The saturation field of the spin-(2, 3/2) XXZ chain with biquadratic exchange

Each cell n ∈ ℤ has spins aₙ and bₙ of lengths 2 and 3/2 (ħ = 1), and

H = H₀ − h Sᶻ_total, with H₀ = Σₙ [aˣₙbˣₙ + aʸₙbʸₙ + bˣₙaˣₙ₊₁ + bʸₙaʸₙ₊₁ + 0.5 (aᶻₙbᶻₙ + bᶻₙaᶻₙ₊₁) − 0.2 [(aₙ·bₙ)² + (bₙ·aₙ₊₁)²]].

Bracket h_sat, the least h at which the polarized state is a ground state.

Bounds, and their ratios to the one-magnon threshold h₁, are rounded outwards (lower ones down, upper ones up), but values after ≈ are rounded to the nearest. Those ratios and the excesses come from the printed numbers.

The polarized state has ⟨H₀⟩ = 2 × 0.5 × 3 − 2 × 0.2 × 9 = −0.6 per cell. A magnon (one spin lowered by a step) of momentum k costs an eigenvalue of h + T, where the Hermitian matrix T has

T_aa = 0, T_bb = 0, T_ab = 0.5√3 (1 + e^(−ik)).

With u = cos k, det(h + T) = h² − 1.5u − 1.5. This is h² − 3 at k = 0 and h² at k = π. Over all k, the largest root in h occurs at k = 0. Below it a magnon lowers the energy, so h_sat ≥ h₁ = √3 ≈ 1.73205.

N magnons that change H₀ by E prove h_sat ≥ −E/N. A site named twice is lowered twice. On Bloch sums of the magnon pairs a₁a₁, a₁b₁, b₁b₁ and b₁a₂ with momentum 0, H₀ changes by [[−1.2, 1.35√2, −1.2√2, 1.35√2], [1.35√2, −1.2, 2.2, 0], [−1.2√2, 2.2, −2.4, 2.2], [1.35√2, 0, 2.2, −1.2]], with lowest level at most −6.6802, so h_sat ≥ 3.3401, above h₁. Each row below limits the span from the first magnon to the last, in sites ordered a₁, b₁, a₂, …, which cramps the larger N.

N | greatest span | states | momentum | mean span | h_sat ≥ | above h₁?
2 | 48 | 98 | 0 | 0.4 | 3.4277 | yes
3 | 24 | 650 | 0 | 0.8 | 4.0135 | yes
4 | 12 | 909 | 0 | 2.1 | 3.8295 | yes
5 | 8 | 972 | 0 | 3.1 | 3.9173 | yes
6 | 6 | 841 | 0 | 3.9 | 3.9954 | yes

The three magnons favour b₁b₁b₁ (32%), a₁b₁b₁ (14%) and b₁b₁a₂ (14%), with the rest spread over other configurations. A matrix-product state of bond dimension 16 has ⟨H₀⟩ ≤ −9.56322 and ⟨Sᶻ⟩ ≥ 1.33515 per cell, which gives h_sat ≥ (−0.6 + 9.56322)/(3.5 − 1.33515) ≥ 4.1403.

From above, H is the sum of the translates of

K = aˣ₂bˣ₂ + aʸ₂bʸ₂ + bˣ₁aˣ₂ + bʸ₁aʸ₂ + (1/2) (aᶻ₂bᶻ₂ + bᶻ₁aᶻ₂) − (1/5) [(a₂·b₂)² + (b₁·a₂)²] − h[aᶻ₂ + (1/2) (bᶻ₁ + bᶻ₂)],

whose polarized state lies below all its states with 1, 2, 3 and 4 magnons beyond h ≈ 1.732, 3.832, 4.516 and 4.444 respectively (no larger number needs more than the highest of these), so h_sat ≤ 4.516. Longer runs of sites, and added terms that cancel between translates, give these upper bounds:

best cluster tried of each length | equal shares | best terms added | excess over 4.1403 | time
b₁a₂b₂ | 4.516 | 4.516 | 9.1% | 0.1 s
a₁…b₂ | 6.036 | 4.270 | 3.1% | 0.3 s
a₁…a₃ | 4.574 | 4.218 | 1.9% | 11 s

So 4.1403 ≤ h_sat ≤ 4.218, which is 2.3 to 2.5 times h₁. The lower bound comes from the matrix-product state, and the upper from the row a₁…a₃, by separate certificates that are not printed.